Lehmann's bounds on two ¹A′ levels of BLiH⁷⁺ (isosceles triangle with apex angle 120°, R = 0.8 bohr)

Two electrons move in the continuum around fixed nuclei: Li and H are each a distance R from B, at an angle of 120°, where R = 0.8. In atomic units Ĥ = h₁ + h₂ + 1/r₁₂, with h = −∇²/2 − 3/r_Li − 5/r_B − 1/r_H. Energies omit the nuclear repulsion, 5/0.8 + 15/0.8 + 3/1.386 ≈ 27.165. The point group is Cs, with Li at (0.58, 0, 0), B at (−0.21, −0.11, 0) and H at (−0.70, 0.53, 0). In the sector ¹A′ (totally symmetric), the levels are E₀ ≤ E₁ ≤ …, with each multiplet counted once. Enclose the lowest few together.

Energy bounds are rounded outwards (lower ones and ρ down, upper ones up), and certified gaps are rounded up. The height above E₀ and its percentage come from the printed bounds.

The states of h below −3.1 are counted by the eigenvalues above 1 of its Birman–Schwinger kernel. Expanding that in 1518 Sturmians, with a bound on the rest, shows that eigenvalue number 15 is at most 0.956, so there are only 14: 10×a′ + 4×a″. Gaussian orbitals |i⟩ approximate those, and 4×a′ + 2×a″ more allow for correlation. Bounds on their residuals prove h ≥ Σ eᵢ|i⟩⟨i| − 3.1(1 − P), where P projects on all 20. These are the main ones used below, with their radius about the centre of charge, their mean inverse distance from each kind of centre (which shows where they sit) and their e:

orbital | √⟨r²⟩ | ⟨1/r_Li⟩ | ⟨1/r_B⟩ | ⟨1/r_H⟩ | e
1a′ | 0.406 | 1.34 | 4.92 | 1.23 | −17.600
2a′ | 0.705 | 3.24 | 1.60 | 0.81 | −10.742
3a′ | 0.871 | 1.04 | 1.53 | 1.64 | −7.526
4a′ | 1.1 | 0.88 | 1.48 | 1.08 | −6.416
5a′ | 1.1 | 1.31 | 1.19 | 0.91 | −5.050
6a′ | 1.3 | 1.06 | 0.94 | 0.99 | −4.672
7a′ | 1.5 | 1.05 | 0.85 | 0.60 | −4.395

Without repulsion a configuration has its bare energy, the sum of its e. A state with an electron outside P is only known to lie above −17.600 − 3.1 = −20.700, a ceiling on every bound from these orbitals. Bazley's projection restores part of the repulsion: by Cauchy–Schwarz, 1/r₁₂ is at least the operator that is (Q r₁₂ Q)⁻¹ on a set Q of configurations and 0 elsewhere, so that replacement lowers every level.

Alone in Q, a configuration is lifted by 1/⟨r₁₂⟩, which is less than its true ⟨1/r₁₂⟩, while the others stay at their bare energies. The lowest few are:

sector | configuration | bare | ⟨r₁₂⟩ | bare + 1/⟨r₁₂⟩ | ⟨1/r₁₂⟩
¹A′ | (1a′)² | −17.600 − 17.600 = −35.200 | 0.4481 | −32.97 | 3.06
¹A′ | 1a′ 2a′ | −17.600 − 10.742 = −28.342 | 0.7999 | −27.09 | 1.66
¹A′ | 1a′ 3a′ | −17.600 − 7.526 = −25.126 | 0.8369 | −23.93 | 1.57
¹A′ | 1a′ 4a′ | −17.600 − 6.416 = −24.016 | 0.9797 | −23.00 | 1.42
¹A′ | 1a′ 5a′ | −17.600 − 5.050 = −22.650 | 1.091 | −21.73 | 1.20
¹A′ | 1a′ 6a′ | −17.600 − 4.672 = −22.272 | 1.318 | −21.51 | 0.954
¹A′ | 1a′ 7a′ | −17.600 − 4.395 = −21.995 | 1.534 | −21.34 | 0.843

That projection supplies a ρ ≤ Eₙ. Take the lowest n Ritz functions ψ of K correlated Gaussians, with upper bounds λ and residuals r = (Ĥ − λ)ψ. If their matrix of (Ĥ − x)(Ĥ − ρ) has k negative eigenvalues, then at least k levels lie between x and ρ, so Eₙ₋ₖ > x. That is Lehmann's bound. Even with half its kinetic energy, h is certified to stay above −32. So with T the electrons' kinetic energy and any s > 0, Ĥ + c ≥ (T + s)/2 for c = 64 + s/2. Dividing the product by Ĥ + c gives a weighted bound, in which (ρ + c)μ takes the place of ‖r‖² when x is near λ, for a certified μ ≥ 2⟨r|(T + s)⁻¹|r⟩. For comparison, "one by one" estimates the gap from applying that to single functions from the top down, each taking as its ρ the better of the result for the level above and Bazley's bound on it.

¹A′ has 14·15/2 (a′⊗a′) + 6·7/2 (a″⊗a″) = 126 configurations. With Q made from the lowest orbitals:

orbitals | size of Q | E₀ ≥ | E₁ ≥ | E₂ ≥
1 | 1 | −32.969 | −28.342 | −25.126
2 | 3 | −32.909 | −27.023 | −25.126
3 | 6 | −32.891 | −27.022 | −24.016
4 | 7 | −32.886 | −27.021 | −24.016
6 | 16 | −32.833 | −27.002 | −23.914
9 | 31 | −32.822 | −26.960 | −23.906
14 | 65 | −32.802 | −26.958 | −23.852
17 | 93 | −32.767 | −26.903 | −23.840
20 | 126 | −32.583 | −26.874 | −23.743

Take n = 2, ρ = −23.743, s = 20 and c = 74. In brackets is each Ritz value's gap to its weighted lower bound, with both rounded outwards:

K | λ₀ | λ₁ | seconds
8 | −32.115 (2.081) | −26.472 (6.268) | 0.4
16 | −32.262 (0.476) | −26.660 (1.694) | 0.9
32 | −32.291 (0.096) | −26.708 (0.427) | 1.7
64 | −32.297 (0.013) | −26.719 (0.059) | 4.7
128 | −32.2982 (0.0016) | −26.7209 (0.0082) | 15
256 | −32.29833 (0.00022) | −26.72114 (0.00094) | 50

At K = 256, the certified gaps compare with the estimates from the matrix's diagonal alone:

level | ‖r‖²/(ρ − λ) | unweighted gap | μ(ρ + c)/(ρ − λ) | weighted gap | one by one
E₀ | 4.27/8.55533 ≈ 0.50 | 0.51 | 3.43×10⁻⁵·50.257/8.55533 ≈ 0.00020 | 0.00022 | 0.00029
E₁ | 4.37/2.97814 ≈ 1.5 | 1.5 | 5.55×10⁻⁵·50.257/2.97814 ≈ 0.00094 | 0.00094 | 0.00094

level | leading configurations (uncertified) | best enclosure | height above E₀
E₀ | (1a′)² 98% | [−32.29855, −32.29833] | —
E₁ | 1a′ 2a′ 98% | [−26.72208, −26.72114] | [5.57625, 5.57741] (±0.010%)